Bounds on ⟨1/r₂⟩ and ⟨p₁·p₂⟩ in the lowest Pᵉ state of charges −1, −1, +3 with masses 3, 1, ∞

Particles 1, 2 and 3 have charges −1, −1, +3 and masses 3, 1, ∞, and move in continuous space. With ħ = 1,
H = p₁²/6 + p₂²/2 − 3/r₁ − 3/r₂ + 1/r₁₂,
where r₁ and r₂ are measured from particle 3.
The Pᵉ sector has L = 1 and even parity. Enclose ⟨1/r₂⟩ and ⟨p₁·p₂⟩ in the lowest Pᵉ state of the exact problem.

Bounds and intervals are rounded outwards (lower ends down, upper ends up), but coefficients to the nearest. Percentages come from the printed bounds.

Let E(h) be the sector's lowest level for H + hO. The exact state of H is a trial function for it, so E(h) ≤ E(0) + h⟨O⟩, and for h > 0
(E(h) − E(0))/h ≤ ⟨O⟩ ≤ (E(0) − E(−h))/h.
Both sides need lower bounds on E(±h), but only an upper bound on E(0), which Rayleigh–Ritz gives. The lower bounds are Temple's E ≥ ⟨H⟩ − σ²/(ρ − ⟨H⟩), with σ² the variance of Lehmann's optimal function. The number ρ bounds the second level of H ± hO from below. It comes from a comparison atom with a fixed centre, by Bazley's projection, which replaces 1/r₁₂ by the inverse of the matrix of r₁₂ on a few hydrogenic states. If each energy is enclosed to within δ, then for small h the interval's width is about |E″|h + 2δ/h, and the two errors balance at h = √(2δ/|E″|). There is no bound where no trial function gets below ρ at one of ±h.

O = 1/r₂ in the Pᵉ state. The functions are
ψ = AP(Ω) exp(−4.5r₁ − 1.6r₂) + AP(Ω − 1) exp(−7.6r₁ − 7.6r₂),
where wⱼ = xⱼ + iyⱼ, A = w₁z₂ − z₁w₂, and each P(n) is any polynomial of degree n in r₁, r₂, r₁₂ (absent for n < 0).
h | ⟨O⟩ at Ω = 3 (30 terms, 0.3 s) | ⟨O⟩ at Ω = 4 (55 terms, 1 s) | ⟨O⟩ at Ω = 6 (140 terms, 10 s)
0.1 | [0.517, 0.554] | [0.522, 0.551] | [0.522, 0.551]
0.03 | [0.519, 0.553] | [0.531, 0.542] | [0.5324, 0.5409]
0.01 | [0.497, 0.575] | [0.5320, 0.5412] | [0.5351, 0.5381]
0.003 | [0.41, 0.66] | [0.525, 0.548] | [0.5360, 0.5372]
0.001 | [0.16, 0.91] | [0.504, 0.569] | [0.53614, 0.53709]
0.0003 | [−0.7, 1.8] | [0.43, 0.65] | [0.5354, 0.5378]
At h = −0.001, H + hO = (1/6)p₁² + 0.5p₂² − 3/r₁ − 3.001/r₂ + 1/r₁₂. Without the repulsion its second level is 2p3p at −3.8753, and projecting on 7 states gives −3.6142, which rounds down to ρ = −3.615. The last column's entry at h = 0.001 comes from E(−0.001) ≥ −3.902073875, E(0) ≤ −3.901536788 and E(0.001) ≥ −3.901000640, and the others likewise from bounds that aren't shown. The Ritz functions themselves give ⟨O⟩ = 0.53778, 0.53672 and 0.53662, uncertified. Second differences of Ritz values give |E″| ≈ 0.28, so the balance predicts h ≈ 0.051 at Ω = 3 (δ = 3.7e-4), h ≈ 0.015 at Ω = 4 (δ = 3.1e-5) and h ≈ 0.0015 at Ω = 6 (δ = 3.3e-7).

O = p₁·p₂ in the Pᵉ state.
h | ⟨O⟩ at Ω = 3 (30 terms, 0.4 s) | ⟨O⟩ at Ω = 4 (55 terms, 1 s) | ⟨O⟩ at Ω = 6 (140 terms, 10 s)
0.03 | no bound | no bound | no bound
0.009 | [0.03, 0.18] | [0.071, 0.106] | [0.074, 0.099]
0.003 | [−0.05, 0.25] | [0.072, 0.105] | [0.0826, 0.0909]
0.0009 | [−0.33, 0.54] | [0.050, 0.127] | [0.0851, 0.0884]
0.0003 | [−1.2, 1.4] | [−0.02, 0.20] | [0.0852, 0.0883]
0.00009 | [−4.0, 4.3] | [−0.27, 0.44] | [0.0829, 0.0906]
At h = −0.0003, |p₁·p₂| ≤ (p₁² + p₂²)/2 gives H + hO ≥ 0.16652p₁² + 0.49985p₂² − 3/r₁ − 3/r₂ + 1/r₁₂ (coefficients rounded). Without the repulsion its second level is 2p3p at −3.8782, and projecting on 7 states gives −3.6171, which rounds down to ρ = −3.618. The last column's entry at h = 0.0003 comes from E(−0.0003) ≥ −3.901563264, E(0) ≤ −3.901536788 and E(0.0003) ≥ −3.901511220, and the others likewise from bounds that aren't shown. The Ritz functions themselves give ⟨O⟩ = 0.0872, 0.0868 and 0.0867, uncertified. Second differences of Ritz values give |E″| ≈ 2.7, so the balance predicts h ≈ 0.0048 at Ω = 4 (δ = 3.1e-5) and h ≈ 4.9e-4 at Ω = 6 (δ = 3.3e-7), and is quoted only where it fits the table.

What follows, from the best two ends in each table.
0.53614 ≤ ⟨1/r₂⟩ ≤ 0.53709, a width of 0.18% of its midpoint. By Jensen's inequality ⟨r₂⟩ ≥ 1.86.
0.0852 ≤ ⟨p₁·p₂⟩ ≤ 0.0883, a width of 3.6% of its midpoint. The two momenta are provably positively correlated.